Raising a lower bound with batches of operators: the valence electrons of beryllium dihydride with its Be–H3 bond stretched to 3.30 Å

Beryllium dihydride (BeH₂, SMILES [BeH2]), with its Be–H3 bond stretched from 1.28 to 3.30 Å. It lies along z. Bond lengths in Å: Be–H2 1.28. We keep 4 electrons in 6 localized RHF/cc-pVDZ orbitals, and freeze the other 2. Filled in the mean field: 1 = σ(Be–H2), 2 = σ(Be–H3). Empty: 3 = px(Be), 4 = py(Be), 5 = σ*(Be–H3), 6 = σ*(Be–H2).

Let a_p and b_p remove an up and a down electron from orbital p, and E_pq = a_p†a_q + b_p†b_q. Then H = Σ h_pq E_pq + ½ Σ (pq|rs) (E_pq E_rs − δ_qr E_ps) is defined by these rounded integrals, with h_pq = h_qp and (pq|rs) = (qp|rs) = (rs|pq). Any others are set to zero. That can drop small repulsion integrals, apart from their mean field, which we add to h. With that and the rounding, this H is only a model of the active space. Energies are in millihartree.
h11 = −1442, h22 = −974, h33 = −979, h44 = −979, h55 = −953, h66 = −750, h12 = 8, h15 = 17, h16 = 72, h25 = −41, h26 = −31, h56 = −90
(11|11) = 569, (11|22) = 167, (11|33) = 334, (11|44) = 334, (11|55) = 220, (11|66) = 518, (22|22) = 364, (22|33) = 207, (22|44) = 207, (22|55) = 344, (22|66) = 177, (33|33) = 365, (33|44) = 327, (33|55) = 274, (33|66) = 327, (44|44) = 365, (44|55) = 274, (44|66) = 327, (55|55) = 377, (55|66) = 231, (66|66) = 510
(12|12) = 4, (13|13) = 33, (14|14) = 33, (15|15) = 6, (16|16) = 119, (23|23) = 14, (24|24) = 14, (25|25) = 134, (26|26) = 8, (34|34) = 19, (35|35) = 26, (36|36) = 32, (45|45) = 26, (46|46) = 32, (56|56) = 6
(11|12) = −22, (11|15) = −34, (11|16) = −100, (11|25) = 62, (11|26) = 35, (22|15) = 12, (22|16) = 14, (22|25) = −78, (22|26) = −22, (22|56) = −7, (33|12) = 7, (33|16) = 30, (33|25) = 79, (33|26) = 11, (33|56) = −4, (44|12) = 7, (44|16) = 30, (44|25) = 79, (44|26) = 11, (44|56) = −4, (55|12) = 7, (55|15) = 14, (55|16) = 23, (55|25) = −15, (55|26) = −18, (55|56) = −14, (66|12) = −18, (66|15) = −23, (66|16) = −108, (66|25) = 63, (66|26) = 33
(12|15) = 4, (12|16) = 17, (12|25) = 7, (13|23) = 13, (13|35) = 15, (13|36) = 30, (14|24) = 13, (14|45) = 15, (14|46) = 30, (15|16) = 13, (15|26) = −4, (16|25) = 9, (16|26) = −13, (16|56) = −5, (23|35) = 18, (23|36) = 13, (24|45) = 18, (24|46) = 13, (25|26) = 7, (25|56) = −11, (26|56) = 4, (35|36) = 15, (45|46) = 15

E₀ is the lowest energy of this finite-basis H for 4 electrons with total spin 0. ⟨H⟩ is linear in the moments γ_pq = ⟨E_pq⟩ and Γ(pq|rs) = ⟨E_pq E_rs⟩ − δ_qr γ_ps, the spin-free one- and two-electron reduced density matrices (RDMs). As H is real, we can take the state to be real, with γ_pq = γ_qp and Γ(pq|rs) = Γ(rs|pq) = Γ(qp|sr). Minimizing ⟨H⟩ over all values of the moments that meet a chosen set of necessary conditions is a semidefinite program, and gives a lower bound (the variational 2-RDM method, or bootstrap).

Our operators are the excitations E_pq, the triplet excitations M_pq = √6 b_p†a_q, the singlet pairs S_pq = b_q a_p + b_p a_q, the triplet pairs T_pq = √6 a_q a_p, the hole pairs S† and T†, and c_p = √2 a_p and c†. The square roots only clear fractions. Averaging a state over all directions of its spin leaves γ and Γ unchanged, so we always do so, for trial states too. Then γ and Γ determine the averages of our operators' products.

The N-representability conditions that we impose are:
- Sum rules, two for the number of electrons and one for the total spin: Σ γ_pp = 4, Σ_r Γ(pq|rr) = 3γ_pq and Σ_r Γ(pr|rq) = 0.
- Box bounds: 0 ≤ γ_pp ≤ 2, 0 ≤ Γ(pp|qq) ≤ 4, and any other γ is within ±1 and Γ within ±2.
- ⟨A†A⟩ ≥ 0 for each single operator A above.
- The square O†O has ⟨O†O⟩ ≥ 0 for every real combination O of the operators in a chosen basis, so that their moment matrix ⟨A†B⟩ is positive semidefinite. It has a block for each type of operator, and the constant 1 counts as type E. Complete blocks give the P (S, T), Q (S†, T†) and G (E, M) conditions.

This H is small enough to diagonalize, so we do that first. To make a trial state, we take the main kets of the exact lowest state, and optimize and round their amplitudes. This trial state, which we don't normalize, gives an upper bound. In its kets, pq creates the singlet pair a_p†b_q† + a_q†b_p†, and pp creates a_p†b_p†.
ψ = 200|11 22⟩ − 101|11 55⟩ + 22|11 25⟩ − 18|22 66⟩ − 17|11 56⟩ + 8|12 33⟩ + 8|12 44⟩ + 8|55 66⟩ + 7|11 26⟩ − 7|22 33⟩ − 7|22 44⟩ − 5|15 33⟩ − 5|15 44⟩ − 4|12 66⟩ + 4|15 26⟩ + 4|33 55⟩ + 4|44 55⟩ − 3|11 66⟩ − 3|12 55⟩ − 3|22 56⟩ + 2|15 66⟩ − 2|25 66⟩ − 2|26 33⟩ − 2|26 44⟩ + 2|26 55⟩ + 2|33 56⟩ + 2|44 56⟩ + |16 25⟩
Its energy is U ≈ −3323.668, and its correlation energy, counted from its first ket, is 85. The orbitals hold 1.97, 1.56, 0.01, 0.01, 0.42 and 0.03 electrons. By the gap we mean U minus the lower bound, and by a gain or loss a rise or fall of the lower bound. We also solve with complete blocks beforehand, and use that bound and E₀ to judge our progress and decide when to stop.

We start from the 100 operators that come nearest to annihilating ψ, and add 7 by a quick search that, after each solve, takes the candidate with the highest estimated gain per operator. That gives this basis:
Complete blocks: S
Block E: all but the constant, E11, E21, E22, E25, E31, E32, E41, E42, E52, E55, E61, E62 and E65
Block M: all but M21, M25, M31, M32, M35, M41, M42, M45, M51, M52, M61, M62 and M65
Block S†: all but S33†, S34†, S35†, S36†, S44†, S45†, S46†, S56† and S66†
Block T: all but T12 and T15
Block T†: all but T34†, T35†, T36†, T45†, T46† and T56†
Block c: all but c1 and c2
Block c†: c1†, c2†
The bound is then −3353.9.

For a large molecule, one solve for each operator is too slow, so here we add batches of up to 6. A candidate is an operator or small group that would give its block a negative eigenvalue at the minimizer, and its square is that of the lowest eigenvector. In each round we shortlist up to 80 candidates, by cheap estimates that use ψ. Choices are made before rounding, and ties or very near ties are broken arbitrarily. Gains, losses and computed bounds follow from the rounded gaps, so a very small gain or loss shows as zero. Moments, matrix entries, weights and other diagnostics are each rounded from unrounded values, so they can disagree in the last digits, or show as zero when small. Numbers are computed in floating point unless they are called proved. Proved bounds are rounded outwards, and the windows between them come from the printed numbers, as do percentages. By the minimizer we mean the optimal moments, taken near their analytic centre if they aren't unique.

If a square averages to −v at the minimizer, forcing it up to zero should raise the bound by about kv²/2, where k is its stiffness. A new operator often gains more than that, since it allows other squares too. One extra solve gives the stiffness of every square: 1/k = gᵀ(∇²Φ)⁻¹g, where g is the gradient of that average with respect to the independent moments, and Φ = −μ Σ log det is the interior-point solver's barrier, summed over the blocks and scalar inequalities, at the central path's point with μ = gap/200.

Candidates can overlap, if they push the minimizer the same way. With C_ij = g_iᵀ(∇²Φ)⁻¹g_j, the overlap of two is C_ij/√(C_ii C_jj), and a batch's joint estimate is the maximum of w·v − wᵀCw/2 over weights w ≥ 0. We fill batches in several ways: by violation per operator, by estimate per operator, by whatever adds most to the joint estimate per operator, and by estimate within each of the two most promising blocks, if that gives a full batch that is new. To offset the factors √6, we divide the violations in blocks M, T and T† by 3 before comparing them. We then solve again for each batch and keep the best. The gains of single candidates and pairs are shown only for comparison, and the pairs are mostly those with the lowest and highest overlaps.

The dual solution is a certificate: it writes ⟨H⟩ as the bound plus nonnegative terms, such as weighted squares. A term's slack is its value in ψ, so the slacks add up to the gap and show where the bound, or ψ, falls short. In a tight certificate, an operator's square can therefore have a large weight only if the operator nearly annihilates ψ. A certificate's split into squares isn't unique, so squares that we quote in different places can come from different splits.

Round 1. The gap is 30.2.
Slack in each block or other part of the certificate, leaving out any that rounds to zero: E 6.0, M 3.2, S 13.2, S† 3.1, T 2.1, T† 2.6.
Terms with most slack, taking at most one from each block: the square of S66 + 0.53 S56 + 0.44 S33 + 0.44 S44 + … with weight 76 has 9; the square of E26 − 0.26 E51 + 0.22 E56 − 0.19 E16 + … with weight 51 has 5; the square of T25† − 0.99 T15† + 0.68 T26† + 0.36 T16† + … with weight 6.7 has 2.6.
The candidates in any of the batches:
add | lowest eigenvector of the enlarged matrix | eigenvalue −v | eigenvector's square in ψ | k | kv²/2 | gain
E11 | 0.9 E26 + 0.4 E56 − 0.2 E51 − 0.05 E11 + … | −0.0083 | 0.072 | 3200 | 0.1 | 0.3
E21 | 0.8 E56 − 0.5 E26 − 0.4 E21 − 0.08 E12 + … | −0.062 | 0.092 | 320 | 0.6 | 1.0
E25, E52 | 0.7 E16 + 0.5 E25 + 0.4 E52 − 0.06 E26 + … | −0.33 | 0.052 | 120 | 6.5 | 6.7
E55 | 0.8 E56 + 0.3 E26 − 0.3 E55 − 0.3 E16 + … | −0.026 | 0.041 | 910 | 0.3 | 0.4
E61 | 0.8 E26 − 0.5 E16 − 0.2 E51 − 0.1 E61 + … | −0.021 | 0.081 | 2300 | 0.5 | 0.9
E65 | 0.8 E12 − 0.5 E65 + 0.3 E66 + 0.3 E15 + … | −0.057 | 0.080 | 380 | 0.6 | 0.8
M21 | 0.9 M56 + 0.3 M66 − 0.3 M55 − 0.2 M21 + … | −0.045 | 0.089 | 260 | 0.3 | 0.6
M25 | 0.6 M56 − 0.4 M16 + 0.4 M15 − 0.1 M25 + … | −0.012 | 0.045 | 830 | 0.1 | 0.1
M51 | 0.7 M12 − 0.4 M16 − 0.4 M66 + 0.06 M51 + … | −0.0090 | 0.058 | 1100 | <0.1 | 0.2
M61 | 0.6 M16 + 0.4 M15 + 0.3 M11 − 0.1 M61 + … | −0.058 | 0.047 | 360 | 0.6 | 1.0
M62 | 0.9 M15 + 0.2 M12 − 0.2 M16 − 0.1 M62 + … | −0.070 | 0.093 | 250 | 0.6 | 1.4
M65 | 0.6 M12 + 0.5 M66 − 0.3 M65 + 0.3 M15 + … | −0.12 | 0.085 | 240 | 1.7 | 3.4
S56† | 0.6 S22† + 0.6 S11† + 0.3 S55† + 0.3 S56† + … | −0.088 | 0.062 | 120 | 0.5 | 1.8
S66† | 0.8 S11† − 0.4 S16† + 0.2 S66† − 0.1 S15† + … | −0.091 | 0.037 | 720 | 3.0 | 5.5
T15 | 0.7 T26 + 0.6 T16 − 0.4 T15 + 0.2 T56 + … | −0.20 | 0.12 | 140 | 2.8 | 4.8
Some pairs of them:
one | other | overlap | gain from both
E11 | E25, E52 | −0.30 | 6.9
E25, E52 | M62 | 0.65 | 7.0
E61 | M25 | −0.10 | 1.0
M65 | T15 | 0.57 | 5.7
The batches:
filled by | candidates | sum of estimates | joint estimate | gain
most violated | E25, E52; S66†; S56†; T15; E21 | 13.4 | 12 | 17.5
highest estimates | E25, E52; S66†; T15; M65; E65 | 14.6 | 12 | 17.6
best joint estimate | E25, E52; S66†; T15; E11; E61 | 12.9 | 15 | 18.9
block E only | E25, E52; E65; E21; E61; E55 | 8.5 | 10 | 11.0
block M only | M65; M61; M62; M21; M25; M51 | 3.3 | 3.4 | 9.2
We keep E11, E25, E52, E61, S66† and T15.

Round 2. The gap is 11.31.
Slack by part: E 1.8, M 2.8, S 4.2, S† 1.5, T 1.0.
The candidates in any of the batches:
add | eigenvector | −v | in ψ | k | kv²/2 | gain
1 | 0.4 E11 − 0.3 E15 + 0.3 E66 − 0.7 + … | −0.010 | 0.0060 | 9000 | 0.45 | 2.79
E21 | 0.9 E26 + 0.3 E15 − 0.2 E25 + 0.1 E21 + … | −0.0083 | 0.022 | 5000 | 0.17 | 0.27
E22 | 0.8 E16 + 0.4 E25 − 0.3 E22 + 0.2 E52 + … | −0.021 | 0.020 | 1300 | 0.29 | 0.50
E31 | 0.8 E13 + 0.5 E23 + 0.3 E53 + 0.1 E31 + … | −0.020 | 0.010 | 3000 | 0.60 | 0.56
E41 | 0.8 E14 + 0.5 E24 + 0.3 E54 + 0.1 E41 + … | −0.020 | 0.010 | 3000 | 0.60 | 0.56
E55 | 0.8 E16 − 0.3 E56 + 0.3 E55 + 0.2 E25 + … | −0.027 | 0.026 | 1800 | 0.66 | 1.15
M25 | 0.7 M12 − 0.3 M26 − 0.3 M15 + 0.2 M25 + … | −0.013 | 0.033 | 810 | 0.07 | 0.18
M31 | 0.7 M13 + 0.7 M23 − 0.2 M36 − 0.1 M31 + … | −0.030 | 0.025 | 220 | 0.10 | 0.10
M41 | 0.7 M14 + 0.7 M24 − 0.2 M46 − 0.1 M41 + … | −0.030 | 0.025 | 220 | 0.10 | 0.10
M52 | 0.9 M12 − 0.3 M26 − 0.2 M16 + 0.1 M52 + … | −0.023 | 0.053 | 370 | 0.10 | 0.28
M61 | 0.8 M16 − 0.4 M12 + 0.2 M66 − 0.08 M61 + … | −0.023 | 0.012 | 1300 | 0.34 | 0.76
M65 | 0.6 M15 + 0.5 M66 − 0.4 M12 − 0.2 M65 + … | −0.023 | 0.022 | 2500 | 0.66 | 0.85
S33†, S44† | 0.9 S11† + 0.2 S12† + 0.2 S22† + 0.2 S15† + … | −0.063 | 0.039 | 490 | 1.0 | 1.61
S56† | 0.6 S11† + 0.5 S22† + 0.3 S15† + 0.2 S56† + … | −0.037 | 0.026 | 240 | 0.16 | 0.81
Some pairs of them:
one | other | overlap | gain from both
E22 | E55 | 0.70 | 3.98
E55 | M61 | −0.27 | 1.95
M25 | M52 | 0.73 | 0.30
M52 | S33†, S44† | 0.17 | 1.86
The batches:
filled by | candidates | sum of estimates | joint estimate | gain
most violated | S56†; S33†, S44†; E55; E22; E31 | 2.71 | 1.9 | 6.55
highest estimates | M65; E55; E31; E41; S33†, S44† | 3.52 | 2.7 | 4.55
best joint estimate | M65; S33†, S44†; 1; E22; M61 | 2.74 | 3.2 | 6.05
block E only | E55; E31; E41; 1; E22; E21 | 2.77 | 2.3 | 4.96
block M only | M65; M61; M52; M31; M41; M25 | 1.37 | 1.4 | 2.03
We keep E22, E31, E55, S33†, S44† and S56†. The sum E22 + E55 counts the electrons in σ(Be–H3) and σ*(Be–H3) together, and that number fluctuates much less than its parts: its variance is 0.022 in ψ, against 0.66 for E22 alone. The new certificate has E22 in the square of E16 + 0.72 E55 + 0.72 E22 − 0.67 E11 + …, with weight 51.

Round 3. The gap is 4.76.
Slack by part: E 1.49, M 0.67, S 1.33, S† 0.91, T 0.36.
Terms with most slack: the square of E16 + 0.63 E55 + 0.62 E22 − 0.58 E11 + … with weight 69 has 1.0; the square of S16 + 0.43 S56 + 0.4 S25 − 0.4 S33 + … with weight 34 has 0.6; the square of S11† + 0.7 S16† + 0.65 S15† + 0.45 S12† + … with weight 17 has 0.6.
The candidates in any of the batches:
add | eigenvector | −v | in ψ | k | kv²/2 | gain
E21 | 0.6 E26 + 0.4 E16 − 0.4 E15 + 0.1 E21 + … | −0.0041 | 0.010 | 5300 | 0.04 | 0.10
E32 | 0.8 E13 + 0.4 E53 + 0.3 E23 + 0.04 E32 + … | −0.0022 | 0.0032 | 9900 | 0.02 | 0.00
E41, E42 | 0.9 E14 + 0.3 E24 + 0.3 E54 + 0.2 E64 + … | −0.0048 | 0.0029 | 3900 | 0.04 | 0.04
E62 | 0.5 E15 + 0.4 E22 + 0.4 E16 − 0.05 E62 + … | −0.0016 | 0.0065 | 17000 | 0.02 | 0.09
E65 | 0.5 E22 − 0.4 E11 − 0.4 E25 + 0.1 E65 + … | −0.0047 | 0.0043 | 19000 | 0.21 | 0.37
M21 | 0.6 M12 + 0.4 M11 − 0.4 M33 + 0.07 M21 + … | −0.0048 | 0.028 | 3400 | 0.04 | 0.12
M25 | 0.6 M12 − 0.4 M55 − 0.4 M16 + 0.2 M25 + … | −0.013 | 0.031 | 590 | 0.05 | 0.06
M51 | 0.5 M11 − 0.5 M44 + 0.4 M12 + 0.04 M51 + … | −0.0041 | 0.027 | 1400 | 0.01 | 0.06
M52 | 0.7 M12 − 0.4 M16 − 0.3 M55 + 0.06 M52 + … | −0.0060 | 0.037 | 950 | 0.02 | 0.03
M61 | 0.8 M16 − 0.3 M12 − 0.3 M26 − 0.08 M61 + … | −0.024 | 0.010 | 580 | 0.17 | 0.35
M65 | 0.7 M66 − 0.4 M44 − 0.4 M12 − 0.2 M65 + … | −0.010 | 0.0094 | 3300 | 0.17 | 0.29
T12 | 0.7 T25 − 0.6 T16 + 0.2 T26 + 0.05 T12 + … | −0.013 | 0.011 | 2800 | 0.24 | 0.35
Some pairs of them:
one | other | overlap | gain from both
E32 | E41, E42 | −0.32 | 0.12
E65 | T12 | 0.26 | 0.62
M25 | M52 | 0.79 | 0.09
M25 | M61 | 0.63 | 0.37
The batches:
filled by | candidates | sum of estimates | joint estimate | gain
most violated | M61; E65; M25; T12; E21; M65 | 0.88 | 0.60 | 1.37
highest estimates | T12; E65; M65; M61; M25; E21 | 0.88 | 0.60 | 1.37
best joint estimate | T12; M65; E65; E41, E42; E32 | 0.68 | 0.83 | 1.31
block M only | M65; M61; M25; M21; M52; M51 | 0.46 | 0.34 | 0.96
block E only | E65; E21; E32; E41, E42; E62 | 0.33 | 0.34 | 0.76
We keep E21, E65, M25, M61, M65 and T12.

With 18 operators added, the bound is −3327.06 and the gap is 3.39. We stop here, because we find too few candidates to choose between batches.

To judge what completing one block would gain, we can add up kv²/2 over the negative eigenvectors that it would have at the last minimizer:
block | lowest eigenvalue | Σ kv²/2 | gain
E | −0.0078 | 0.31 | 0.62
M | −0.044 | 0.15 | 0.74
S† | 0 | 0 | 0.00
T† | 0.026 | 0 | 0.00
Completing every block, which gives all of P, Q and G, would leave a gap of 2.391. Adding the T1 and T2 conditions as well, ⟨O†O + OO†⟩ ≥ 0 for every cubic O, would leave 0.345.

The sum-of-squares certificate for the conditions that we chose, rounded to rational numbers and verified in exact arithmetic, proves E₀ ≥ −3327.06. These are some of its main squares:
weight | operator | slack
191 | E16 − 0.35 E26 − 0.2 E56 + 0.16 E55 + … | 0.35
103 | M66 + 0.61 M11 + 0.43 M22 + 0.42 M55 + … | 0.20
35 | E22 − 0.95 E11 + 0.91 E55 − 0.84 E66 + … | 0.49
33 | S25† − 0.92 S22† − 0.35 S55† + 0.19 S12† + … | 0.06
31 | S55 + 0.5 S22 − 0.12 S26 − 0.11 S56 + … | 0.03
16 | E15 + 0.96 E25 − 0.51 E26 + 0.43 E52 + … | 0.29
Since E16 puts an electron into the nearly full σ(Be–H2), it nearly annihilates ψ, and its square averages to only 0.017 there.
The sum E22 + E55 counts the electrons in σ(Be–H3) and σ*(Be–H3) together, and that number fluctuates much less than its parts: its variance is 0.022 in ψ, against 0.63 for E55 alone.
To see why S22† and S55† go together, note that S22†|11 55⟩ = S55†|11 22⟩. These kets have amplitudes −101 and 200 in ψ, so they cancel in S22† + 0.51 S55†. Its square averages to 0.062 in ψ, against 0.83 for S22† alone.

With the trial state, we have proved −3327.06 ≤ E₀ ≤ −3323.66, a window of 3.40, or 4.0% of ψ's correlation energy. Our earlier diagonalization gave E₀ ≈ −3324.01, so the lower bound is off by 3.05 and the upper by 0.35.